Testing a bound from the variance for a hindered plane rotor

(a) A plane rotor has H = −d²/dθ² + V with V = cos 2θ − (1/4) cos 4θ, on 2π-periodic functions and in units of its rotational constant. E₀ is its lowest energy. The ground state has no node, so work among states even in θ. With c = cos θ ∈ [−1, 1], V = −2c⁴ + 4c² − 5/4. The state ψ = 1 + c²/4 has mean energy η and variance σ². Let C = η − σ²/4, which is Temple's formula with the free problem's first spacing among states even in c. Prove or refute the claim E₀ ≥ C.
(b) As in (a), with V = cos 2θ − (1/2) cos 4θ (which becomes −4c⁴ + 6c² − 3/2).

Bounds are rounded outwards (lower ones down, upper ones up), energy variances are rounded up, and in the proof C is rounded towards E₀. Gaps and percentages come from the rounded numbers as printed.

(a) For ψ = 1 + c²/4, Hψ = −c⁶/2 − c⁴ + 75c²/16 − 7/4. Averaging over the normalized measure, ⟨cⁿ⁺²⟩/⟨cⁿ⟩ = (n + 1)/(n + 2) and odd moments vanish, so ⟨c²⟩ = 1/2, ⟨c⁴⟩ = 3/8, ⟨c⁶⟩ = 5/16, ⟨c⁸⟩ = 35/128, ⟨c¹⁰⟩ = 63/256 and ⟨c¹²⟩ = 231/1024. Then
  ‖ψ‖² = ⟨c⁴/16 + c²/2 + 1⟩ = 3/128 + 1/4 + 1 = 163/128
  (ψ, Hψ) = ⟨−c⁸/8 − 3c⁶/4 + 11c⁴/64 + 17c²/4 − 7/4⟩ = −35/1024 − 15/64 + 33/512 + 17/8 − 7/4 = 175/1024
  ‖Hψ‖² = ⟨c¹²/4 + c¹⁰ − 59c⁸/16 − 61c⁶/8 + 6521c⁴/256 − 525c²/32 + 49/16⟩ = 231/4096 + 63/256 − 2065/2048 − 305/128 + 19563/2048 − 525/64 + 49/16 = 5419/4096
so η = (175/1024)/(163/128) = 175/1304 and σ² = (5419/4096)/(163/128) − (175/1304)² < 1.03. Exactly, σ² = 1735969/1700416, so C = 175/1304 − (1735969/1700416)/4 > −0.1211. Temple's inequality would need a proof that the rest of the spectrum among states even in c lies above 175/1304 + 4 = 5391/1304.

Take ψ = 1 − 2c²/5, so that ψ′ = (4c/5) sin θ. Averaging over the normalized measure, ⟨cⁿ⁺²⟩/⟨cⁿ⟩ = (n + 1)/(n + 2) and odd moments vanish, so ⟨c²⟩ = 1/2, ⟨c⁴⟩ = 3/8, ⟨c⁶⟩ = 5/16 and ⟨c⁸⟩ = 35/128. Then
  norm = ⟨4c⁴/25 − 4c²/5 + 1⟩ = 3/50 − 2/5 + 1 = 33/50
  kinetic = ⟨−16c⁴/25 + 16c²/25⟩ = −6/25 + 8/25 = 2/25
  potential = ⟨−8c⁸/25 + 56c⁶/25 − 27c⁴/5 + 5c² − 5/4⟩ = −7/80 + 7/10 − 81/40 + 5/2 − 5/4 = −13/80
and E₀ ≤ (2/25 − 13/80)/(33/50) = −1/8 = −0.125. That is less than C, so the claim is false.

A valid lower bound. For real W(θ), integrating ‖ψ′ + Wψ‖² by parts gives H = A†A + U, with A = d/dθ + W and U = V + W′ − W². As A†A ≥ 0, E₀ ≥ inf U, and a number lies under U if the difference can be written with no negative term. With W = (bc³ + ac) sin θ, U = b²c⁸ + (2ab − b²)c⁶ + (a² − 2ab + 4b − 2)c⁴ + (−a² + 2a − 3b + 4)c² − a − 5/4, and inf U is largest near a = −1.12 and b = 0.229. For W = (9c³/40 − 28c/25) sin θ,
  W′ = 9c⁴/10 − 583c²/200 + 28/25 and W² = −81c⁸/1600 + 4437c⁶/8000 − 1099c⁴/625 + 784c²/625
  U = 81c⁸/1600 − 4437c⁶/8000 + 823c⁴/1250 − 847c²/5000 − 13/100
  U + 29/200 = (1 − c²)[(37249/93750)(c² − 75/386)² + c⁴(10001/93750 − 81c²/1600)] ≥ 0
so E₀ ≥ −29/200 = −0.145.

So −0.1450 ≤ E₀ ≤ −0.1250, a gap of 1.8% of the zero-point energy (1.12). Numerically (uncertified) E₀ ≈ −0.12927. On the same scale the lower bound misses it by 1.4%, and the upper by 0.38%. C ≈ −0.12102 lies above the numerical E₀ by 0.74% of that scale. The next level among states even in c is near 3.98, against η ≈ 0.134.

(b) For ψ = 1 + c²/4, Hψ = −c⁶ − 5c⁴/2 + 53c²/8 − 2. Averaging over the normalized measure, ⟨cⁿ⁺²⟩/⟨cⁿ⟩ = (n + 1)/(n + 2) and odd moments vanish, so ⟨c²⟩ = 1/2, ⟨c⁴⟩ = 3/8, ⟨c⁶⟩ = 5/16, ⟨c⁸⟩ = 35/128, ⟨c¹⁰⟩ = 63/256 and ⟨c¹²⟩ = 231/1024. Then
  ‖ψ‖² = ⟨c⁴/16 + c²/2 + 1⟩ = 3/128 + 1/4 + 1 = 163/128
  (ψ, Hψ) = ⟨−c⁸/4 − 13c⁶/8 − 27c⁴/32 + 49c²/8 − 2⟩ = −35/512 − 65/128 − 81/256 + 49/16 − 2 = 87/512
  ‖Hψ‖² = ⟨c¹² + 5c¹⁰ − 7c⁸ − 233c⁶/8 + 3449c⁴/64 − 53c²/2 + 4⟩ = 231/1024 + 315/256 − 245/128 − 1165/128 + 10347/512 − 53/4 + 4 = 1433/1024
so η = (87/512)/(163/128) = 87/652 and σ² = (1433/1024)/(163/128) − (87/652)² < 1.09. Exactly, σ² = 459589/425104, so C = 87/652 − (459589/425104)/4 > −0.1369. Temple's inequality would need a proof that the rest of the spectrum among states even in c lies above 87/652 + 4 = 2695/652.

Take ψ = 1 − 3c²/5 + c⁴/5, so that ψ′ = (6c/5 − 4c³/5) sin θ. Averaging over the normalized measure, ⟨cⁿ⁺²⟩/⟨cⁿ⟩ = (n + 1)/(n + 2) and odd moments vanish, so ⟨c²⟩ = 1/2, ⟨c⁴⟩ = 3/8, ⟨c⁶⟩ = 5/16, ⟨c⁸⟩ = 35/128, ⟨c¹⁰⟩ = 63/256 and ⟨c¹²⟩ = 231/1024. Then
  norm = ⟨c⁸/25 − 6c⁶/25 + 19c⁴/25 − 6c²/5 + 1⟩ = 7/640 − 3/40 + 57/200 − 3/5 + 1 = 1987/3200
  kinetic = ⟨−16c⁸/25 + 64c⁶/25 − 84c⁴/25 + 36c²/25⟩ = −7/40 + 4/5 − 63/50 + 18/25 = 17/200
  potential = ⟨−4c¹²/25 + 6c¹⁰/5 − 227c⁸/50 + 243c⁶/25 − 617c⁴/50 + 39c²/5 − 3/2⟩ = −231/6400 + 189/640 − 1589/1280 + 243/80 − 1851/400 + 39/10 − 3/2 = −551/3200
and E₀ ≤ (17/200 − 551/3200)/(1987/3200) = −279/1987 < −0.1404. That is less than C, so the claim is false.

A valid lower bound. With W = (bc³ + ac) sin θ, U = b²c⁸ + (2ab − b²)c⁶ + (a² − 2ab + 4b − 4)c⁴ + (−a² + 2a − 3b + 6)c² − a − 3/2, and inf U is largest near a = −1.36 and b = 0.679. For W = (2c³/3 − 4c/3) sin θ,
  W′ = 8c⁴/3 − 14c²/3 + 4/3 and W² = −4c⁸/9 + 20c⁶/9 − 32c⁴/9 + 16c²/9
  U = 4c⁸/9 − 20c⁶/9 + 20c⁴/9 − 4c²/9 − 1/6
  U + 1/5 = 4c⁸/9 − 20c⁶/9 + 20c⁴/9 − 4c²/9 + 1/30 = (c² − 1/8)²[(1 − c²)(5/3 − 4c²/9) + 1/48] + c²/96 + 107/15360 ≥ 0
so E₀ ≥ −1/5 = −0.2.

So −0.2000 ≤ E₀ ≤ −0.1404, a gap of 4.4% of the zero-point energy (1.36). Numerically (uncertified) E₀ ≈ −0.14089. On the same scale the lower bound misses it by 4.3%, and the upper by 0.036%. C ≈ −0.13684 lies above the numerical E₀ by 0.30% of that scale. The next level among states even in c is near 3.86, against η ≈ 0.133.